Bounds on the pair-binding energy of a 12-site piece of the triangular lattice in the attractive Hubbard model

The sites, with one orbital each, lie on a triangular grid:

   1       2       3
 4   5   6   7   8   9
      10  11  12

The 19 nearest-neighbour bonds are 4–5–6–7–8–9, 10–11–12, 1–4, 1–5, 2–6, 2–7, 3–8, 3–9, 5–10, 6–10, 6–11, 7–11, 7–12 and 8–12. The Hamiltonian is H = −t Σ hᵢⱼ + Σ εᵢnᵢ + U Σ nᵢ↑nᵢ↓, where hᵢⱼ = Σσ (c†ᵢσ cⱼσ + h.c.) hops along a bond. Here t = 1 and U = −2, so energies are in units of t. The site energy εᵢ is −1 on sites 6 and 7, and 0 elsewhere.

E(N) is the lowest energy of this finite lattice model with N electrons and any spin. We bound Δ = E(12) + E(10) − 2E(11).

Bounds are rounded outwards (lower ones down, upper ones up). Differences and percentages come from the printed numbers.

The one-electron levels are −4.161, −2.562, −1.868, −1, −0.718, 0.700, 1 (four times), 1.562 and 2.047, so 11 free electrons leave an open shell, with one in the orbital at 0.700. Site by site, the frontier orbital is (0.25, 0.12, 0.25, 0.25, −0.42, −0.04, −0.04, −0.42, 0.25, −0.16, 0.57, −0.16) at 0.700.

energy | N = 10 | N = 11 | N = 12 | second difference
free electrons | −20.618 | −19.918 | −19.218 | 0.000
least interaction energy | −10 | −10 | −12 | −2
best determinant found (upper bounds) | −24.910 | −25.016 | −25.660 | −0.538
Lanczos vector (upper bounds) | −25.555 | −25.658 | −26.360 | −0.599

The Lanczos vectors have spins 0, 1/2 and 0. To prove Δ < 0, a lower bound on E(11) must exceed the mean of its neighbours' upper bounds, −25.9575. For each N we minimize ⟨H⟩ over moments for which ⟨A†B⟩ is a positive semidefinite matrix and ⟨A†(Σnᵢ − N)⟩ = 0, averaging over the eight permutations of the sites that preserve H, and verify the dual solution in interval arithmetic. For N = 11 every multiplet has a member with total Sᶻ = ½, so that is fixed too. Rung 0 draws A and B from 1, cᵢσ, nᵢ, nᵢ↑nᵢ↓, cᵢ↑cᵢ↓ and the spins Sᵢ, and each later rung adds a family, all together with adjoints, spin-rotated images and i ↔ j.

rung | added | most moments | seconds | E(10) ≥ | E(11) ≥ | E(12) ≥ | Δ ≥ | Δ ≤
0 | – | 341 | 0.3 | −30.618 | −29.918 | −31.219 | −10.521 | 7.921
1 | nᵢ↓cᵢ↑ on the 12 sites | 487 | 0.3 | −25.901 | −26.391 | −27.314 | −1.899 | 0.867
2 | c†ⱼ↓cᵢ↑cᵢ↓ on the 19 bonds | 1437 | 3.1 | −25.847 | −26.193 | −27.111 | −1.642 | 0.471
3 | nᵢcⱼ↑ on the 19 bonds | 2965 | 16 | −25.669 | −25.868 | −26.616 | −0.969 | −0.179
4 | c†ᵢσ cⱼσ′ and cᵢσ cⱼσ′ on the 19 bonds | 4228 | 37 | −25.660 | −25.850 | −26.606 | −0.950 | −0.215

Rung 3 is the first to prove Δ < 0, so no chemical potential makes N = 11 the ground state. Moving one electron between two separate copies that hold 11 each lowers their total energy by 0.215 to 0.950. The last brackets on the three energies are 0.105, 0.192 and 0.246 wide, which makes that on Δ 0.735 wide, or 123% of the trial states' |Δ|.

Rung 3 gives these bounds when it is told less about the sector. With only the mean number fixed, it admits an equal mixture of 10 and 12 electrons, so no list of operators could prove Δ < 0.

rung 3 with | E(10) ≥ | E(11) ≥ | E(12) ≥ | Δ ≥ | Δ ≤
no condition on Sᶻ | −25.669 | −26.207 | −26.616 | −0.969 | 0.499
only ⟨Σnᵢ⟩ = N | −25.669 | −26.207 | −26.616 | −0.969 | 0.499

These are some of the last rung's uncertified moments, with the symmetry-averaged trial states' in brackets.

moment | N = 10 | N = 11 | N = 12
⟨n₁⟩ | 0.753 (0.755) | 0.795 (0.804) | 0.861 (0.829)
⟨n₂⟩ | 0.834 (0.846) | 0.892 (0.883) | 1.080 (1.159)
⟨n₅⟩ | 0.695 (0.683) | 0.844 (0.877) | 0.860 (0.804)
⟨n₆⟩ | 1.186 (1.191) | 1.235 (1.186) | 1.332 (1.389)
⟨n₁₀⟩ | 0.807 (0.810) | 0.838 (0.769) | 0.982 (1.030)
⟨n₁₁⟩ | 0.777 (0.766) | 1.095 (1.238) | 1.128 (1.081)
Σ⟨nᵢ↑nᵢ↓⟩ | 2.913 (2.825) | 3.417 (3.229) | 4.196 (4.129)

Around other electron numbers, rung 2 gives:

N | E(N) ≥ | E(N) ≤ | Δ ≥ | trial Δ | Δ ≤
7 | −21.098 | −20.836 | – | – | –
8 | −23.082 | −22.763 | 0.201 | 0.803 | 1.441
9 | −24.227 | −23.887 | −1.155 | −0.544 | 0.136
10 | −25.847 | −25.555 | 0.690 | 1.565 | 2.149
11 | −26.193 | −25.658 | −1.642 | −0.599 | 0.471
12 | −27.111 | −26.360 | −0.755 | 0.695 | 2.197
13 | −27.282 | −26.367 | −2.211 | −0.703 | 1.127
14 | −27.834 | −27.077 | −1.060 | 0.763 | 2.277
15 | −27.932 | −27.024 | – | – | –